Free energy of the spin-½ XYZ model on the quartz net at T = 12

The infinite quartz net has sites A, B and C in each cell (x,y,z). The bonds are A–B, A–B(−1,0,0), A–C(−1,0,−1), A–C(0,−1,−1), B–C, B–C(0,−1,0) and their translates, where a bare letter means cell 0. Each site has Pauli matrices X, Y, Z, and H is the sum of XᵢXⱼ − 2 YᵢYⱼ + 4 ZᵢZⱼ over bonds. Bound f = −T ln tr e^(−H/T) per site.

Bounds are rounded outwards (lower ones down, upper ones up). Gaps and their scale Δ come from the printed numbers, and Δ is rounded up.

Cover the lattice with copies of a tile of N sites. The product of their Gibbs states gives Nf ≤ −T ln tr e^(−H_tile/T) + ⟨cut bonds⟩ (Gibbs–Bogoliubov). For a lower bound, put bonds related by H's symmetries in one class, and divide each coupling in the tile by the share of its class that the tiles keep. H is then the mean of that tiling's symmetric images, and as f is concave in H, Nf is at least the scaled tile's free energy.

The tile 1 = A, 2 = B, 3 = C has these levels.
even number of ↓: on ↑↑↑, ↑↓↓, ↓↑↓, ↓↓↑, [8, 3, 0, 3; 3, 0, −1, 0; 0, −1, −8, −1; 3, 0, −1, 0] gives −8.279, −1.570, 0, 9.849
odd number of ↓: on ↑↑↓, ↑↓↑, ↓↑↑, ↓↓↓, [0, −1, 0, 3; −1, −8, −1, 0; 0, −1, 0, 3; 3, 0, 3, 8] gives −8.279, −1.570, 0, 9.849
With them unrounded, the trace is 2e^(0.68990) + 2e^(0.1308) + 2 + 2e^(−0.8207) ≈ 9.1468, and the cut bonds average zero, so f ≤ −8.8536. Scaling 1–2, 2–3 by 3 makes the trace 2e^(2.069705) + 2e^(0.39247) + 2 + 2e^(−2.4622) ≈ 20.9767, so f ≥ −12.1737.

These are the bounds from the most compact tiles found, with times that leave out that search.
N | bonds kept | f ≥ | f ≤ | time
3 | 2 of 6 | −12.1737 | −8.8536 | 0.01 s
6 | 6 of 12 | −11.2188 | −9.1184 | 0.01 s
9 | 10 of 18 | −10.9734 | −9.2047 | 0.09 s

Now order the sites by z, then y, then x, then letter. Give each a shield, a few earlier sites, and let h be its bonds to earlier sites. By strong subadditivity, f is at least the mean over sites of ⟨h⟩ − T[S(site and shield) − S(shield)]. Each term alone is at least −T ln λmax(R), where R is e^(−h/T) traced over the site.
A has the earlier neighbours B(−1,0,0), C(−1,0,−1), C(0,−1,−1), and R has eigenvalues 2.140 (×4), 2.319 (×2), 3.171 (×2). Its shield then grows by C(0,−1,0), C(0,0,−1).
B has the earlier neighbours A, C(0,−1,0), and R has eigenvalues 2.000, 2.120, 2.470, 2.557. Its shield then grows by C(0,0,−1), C(1,−1,−1), C(1,−1,0).
C has the earlier neighbour B, and R = 2.140. Its shield then grows by C(1,−1,0), C(0,1,−1), C(−1,1,−1), C(0,0,−1).
So −4 ln(3.171 × 2.557 × 2.140) gives f ≥ −11.42. The Markov entropy decomposition instead minimizes that mean over density matrices that agree wherever their images under H's symmetries overlap, with shields grown to k sites. Its gap to the best tiling's f ≤ −9.2047 is given relative to Δ = 1.83, the most that the best lower bound lets f lie below −T ln 2.
k | unknown averages | f ≥ | gap/Δ | time
1 | 33 | −10.9352 | 95% | 0.1 s
2 | 36 | −10.7029 | 82% | 0.1 s
3 | 87 | −10.4930 | 70% | 0.2 s
4 | 336 | −10.3724 | 64% | 0.7 s
5 | 1362 | −10.1463 | 51% | 13 s

These are some uncertified averages in the density matrices that attain those bounds, with a dash where none of them holds the sites.
average | k = 1 | k = 2 | k = 5
⟨XX⟩ on A, B | −0.003 | −0.005 | −0.016
⟨YY⟩ on A, B | 0.090 | 0.085 | 0.102
⟨ZZ⟩ on A, B | −0.557 | −0.537 | −0.435
⟨ZZ⟩ on B(−1,0,0), C(−1,0,−1) | 0.943 | 0.929 | 0.319
⟨ZZ⟩ on B(−1,0,0), C(0,−1,−1) | 0.941 | 0.553 | 0.363
⟨ZZ⟩ on C(−1,0,−1), C(0,−1,−1) | 0.941 | 0.531 | 0.306
⟨ZZ⟩ on B, C(1,−1,0) | – | −0.962 | −0.414

With translations as the only lattice symmetry, k = 3 gives −10.6898. For comparison, the high-temperature series −T ln 2 − 21T⁻¹ + 16T⁻² + (427/2)T⁻³ is no bound. It is set beside the bounds on f here.
T | k = 3 ≥ | tiles ≤ | series
48 | −33.774 | −33.509 | −33.700
24 | −17.673 | −17.102 | −17.467
12 | −10.493 | −9.204 | −9.833
6 | −8.304 | −5.769 | −6.226
3 | −8.079 | −4.779 | 0.606